Two atoms in a one-dimensional trap with a point barrier

Atoms A and B of masses 1 and 2 move on a continuous line, each in a harmonic trap with ħ = ω = 1, at whose centre sits a fixed point barrier C. Pairs repel by gδ(x − x′), with g(AB) = 3, g(AC) = 0.5 and g(BC) = 3. E is the third level of odd parity.

Bounds are rounded outwards (lower ones down, upper ones up). Gaps come from the printed numbers.

In mass-scaled coordinates this is a plane oscillator, where a pair of reduced mass μ makes a δ line of strength γ = g√μ: 3√(2/3) = 2.4495 for AB, 0.5√1 = 0.50000 for AC and 3√2 = 4.2426 for BC. Each ordering fills a wedge of angle φ, with cos²φ = (2/3) × 1/1² = 2/3 (35.264°) for BAC, cos²φ = (2/3) × 2/2² = 1/3 (54.736°) for ABC and φ = 90° for ACB. Free levels are 2, 2, 4, 4, 4, 4, 6, 6, …, and hard cores on all three pairs give 3 + 180°/90.000° in ACB, so 4 ≤ E ≤ 5.

Weinstein weakens each line by letting it act on only n Hermite modes. With G their free resolvent, each negative eigenvalue of 1/γ + G(ε) is a level lifted above ε. One mode for each line lifts this level by less than 0.01.

Rayleigh–Ritz with polynomials in each wedge's polar coordinates gives upper bounds. Gaps are relative to the shift from 4, about 0.167.
n | trial functions | lower | upper | gap | time
1 | hard cores | 4.00 | 5.00 | 599% | 0.12 s
2 | 18 | 4.16 | 4.36 | 120% | 0.14 s
4 | 60 | 4.16667 | 4.16701 | 0.20% | 0.17 s
8 | 126 | 4.1666867 | 4.1666902 | 0.0021% | 0.26 s
16 | 270 | 4.16668898 | 4.16668951 | 0.00032% | 0.54 s
So 4.16668898 ≤ E ≤ 4.16668951. Eight modes give 4.135 without AB (whose trial ⟨V⟩ is 0.006), 4.042 without AC (whose trial ⟨V⟩ is 0.124) and 4.049 without BC (whose trial ⟨V⟩ is 0.006).

The same methods enclose the other low levels of this symmetry.
level | free | bounds (lower at n = 8) | all cores hard
lowest | 2 | [2.461370, 2.461409] | 1 + 180°/90.000° ≈ 3.000 in ACB
second | 2 | [3.421585, 3.421665] | 1 + 180°/54.736° ≈ 4.289 in ABC
fourth | 4 | [4.42111, 4.42123] | 1 + 360°/90.000° ≈ 5.000 in ACB
fifth | 4 | [4.997059, 4.997061] | 1 + 180°/35.264° ≈ 6.104 in BAC
sixth | 4 | [5.31777, 5.31810] | 3 + 180°/54.736° ≈ 6.289 in ABC

Scaling all couplings:
g(AB), g(AC), g(BC) | lower at n = 16 | upper
0.3, 0.05, 0.3 | 4.0204399 | 4.0204400
1.5, 0.25, 1.5 | 4.0926898 | 4.0926900
6, 1, 6 | 4.2903867 | 4.2903892
30, 5, 30 | 4.798944 | 4.798957